Moment hierarchy for a compass–Heisenberg-type model on the doubled simple cubic lattice, K = (−1, −1), J = −0.2

Spins 1/2 with Pauli matrices σ = (X, Y, Z) sit on the infinite doubled simple cubic lattice (two copies, or layers, joined site by site). Its 3D cell has two sites (A1, A2), and A1(1,0,0) is A1 shifted by (1,0,0) cells. Each cell's seven bonds form two symmetry classes:
class 1, K₁ = −1: x-bonds A1–A1(1,0,0), A1–A1(0,1,0), A1–A1(0,0,1); y-bonds A2–A2(1,0,0), A2–A2(0,1,0), A2–A2(0,0,1) (in a layer, making separate nets)
class 2, K₂ = −1: z-bond A1–A2 (rungs, making dimers)
H = Σ K σᵞᵢσᵞⱼ + J Σ σᵢ·σⱼ counts each bond once, with J = −0.2. Here γ is the bond's own axis. Bound the ground-state energy per site, e.

Bounds and proved ranges are rounded outwards (lower ends down, upper ends up). Gaps and percentages come from the printed numbers.

Let k₁, k₂ be the means of ⟨σᵞσᵞ⟩ over each class and c₁, c₂ those of ⟨σ·σ⟩ over each class. Then e = −3k₁ − 0.5 k₂ − 0.6 c₁ − 0.1 c₂. A symmetry that permutes the bonds' axes permutes X, Y and Z with them, by a rotation that includes time reversal if the permutation is odd. One bond is diagonal in Bell states, with levels 1.6, 0.8, −1.2, −1.2. Term by term, e ≥ −(7/2) × 1.2 = −4.2000.

Any state bounds e from above. These repeat a unit along the given cell vectors, perhaps with commuting or disjoint gates on top, so that interval arithmetic can evaluate them on the infinite lattice.
optimized unit | repeated by | e ≤
two unentangled spins | (1,0,0) (0,1,0) (0,0,1) | −3.6033
two spins with 7 commuting gates exp(−iθSᶻSᶻ), one a bond, in local axes | (1,0,0) (0,1,0) (0,0,1) | −3.6278
one 16-site cluster | (2,0,0) (0,2,0) (0,0,2) | −3.6278
one 16-site cluster joined by four 4-site gates | (2,0,0) (0,2,0) (0,0,2) | −3.6278

The matrix ⟨P†Q⟩ over any list of operators is positive semidefinite in every state. A ground state averaged over symmetries keeps its energy, so entries can be equated under translations and 96 point operations, and many vanish or coincide by spin symmetries and time reversal. Optimizing over the remaining entries, or moments, is a semidefinite program, whose dual certificate is verified in interval arithmetic. The list is centred on A1, with 1 included, and reach is the sum of an operator's sites' distances from the centre, in bonds. For example, with A1, A1(1,0,0), A2, A1(−1,0,0) as sites 0 to 3, the matrix's real part includes
P \ Q | X₀ | X₁ | X₂ | iZ₀Y₂ | iZ₀Y₃
X₀ | 1 | k₁ | ⟨X₀X₂⟩ | ⟨X₀X₂⟩ | ⟨Y₀Y₃⟩
X₁ | k₁ | 1 | ⟨X₁X₂⟩ | 0 | 0
X₂ | ⟨X₀X₂⟩ | ⟨X₁X₂⟩ | 1 | −k₂ | 0
iZ₀Y₂ | ⟨X₀X₂⟩ | 0 | −k₂ | 1 | ⟨X₁X₂⟩
iZ₀Y₃ | ⟨Y₀Y₃⟩ | 0 | 0 | ⟨X₁X₂⟩ | 1

rung | operators added (how many) | moments | e ≥ | relative gap to −3.6278 | uncertified k₁, k₂, c₁, c₂ | seconds
1 | X, Y, Z to reach 1 (24); H's own bond strings to reach 1 (21) | 13 | −3.6557 | 0.77% | 0.98, 0.17, 0.99, 0.25 | <0.1
2 | X, Y, Z to reach 3 (264) | 98 | −3.6557 | 0.77% | 0.98, 0.17, 0.99, 0.25 | 0.2
3 | other Pauli strings on bonds to reach 3 (294) | 376 | −3.6304 | 0.072% | 0.99, 0.09, 0.99, 0.15 | 0.9
4 | products of spins two steps apart to reach 2 (405) | 1302 | −3.6290 | 0.033% | 0.99, 0.09, 0.99, 0.14 | 4
5 | three-spin products to reach 2 (567) | 1896 | −3.6281 | 0.0083% | 0.99, 0.08, 0.99, 0.14 | 17
Three-spin products live on connected triples.

Starting from rung 4's −3.6290, each group of operators is either dropped or extended by one shell, and the extensions' gains were used to choose rung 5:
operators | e ≥ if dropped | next reach (how many) | moments | e ≥ if extended
X, Y, Z | −3.6314 | 4 (576) | 1386 | −3.6289
H's own bond strings | −3.6299 | 3 (147) | 1829 | −3.6288
other Pauli strings on bonds | −3.6324 | not run | – | –
products of spins two steps apart | −3.6304 | not run | – | –
three-spin products | absent | 2 (567) | 1896 | −3.6281
Dropping other Pauli strings on bonds costs most, 0.0034 or 283% of that rung's gap. Of the extensions that were run, that of three-spin products gains most, 0.0009 or 75% of that rung's gap.

Rung 5 raises the −4.2000 found by hand to −3.6281, with a separate certificate that isn't printed. So −3.6281 ≤ e ≤ −3.6278. Diagonalizing 16 sites with periods (1,2,0) (1,0,2) (1,−1,−1) gives an uncertified −3.6280. Minimizing and maximizing a mean under rung 4 and e ≤ −3.6278 bounds it too.
symmetry-averaged mean | rung 5, uncertified | best trial state | proved range
k₁ | 0.992 | 0.992 | 0.988 to 0.995
k₂ | 0.084 | 0.083 | 0.068 to 0.106
c₁ | 0.994 | 0.993 | not run
c₂ | 0.140 | 0.139 | 0.104 to 0.185

At other values of J, rung 4 and a state with commuting gates, its repeating unit and angles chosen afresh for each row, give these bounds, beside the rung's uncertified means:
J | e ≥ | e ≤ | relative gap | k₁ | k₂ | c₁ | c₂
−0.8 | −5.4872 | −5.4823 | 0.089% | 0.98 | 0.08 | 0.99 | 0.31
−0.6 | −4.8620 | −4.8586 | 0.070% | 0.98 | 0.09 | 0.99 | 0.26
−0.4 | −4.2426 | −4.2404 | 0.052% | 0.99 | 0.09 | 0.99 | 0.20
0 | −3.0216 | −3.0208 | 0.026% | 0.99 | 0.09 | 0.99 | 0.09
0.2 | −2.4205 | −2.4194 | 0.045% | 0.99 | 0.09 | 0.99 | 0.03
0.6 | −2.0150 | −2.0088 | 0.31% | −0.04 | 0.97 | −1.08 | 0.97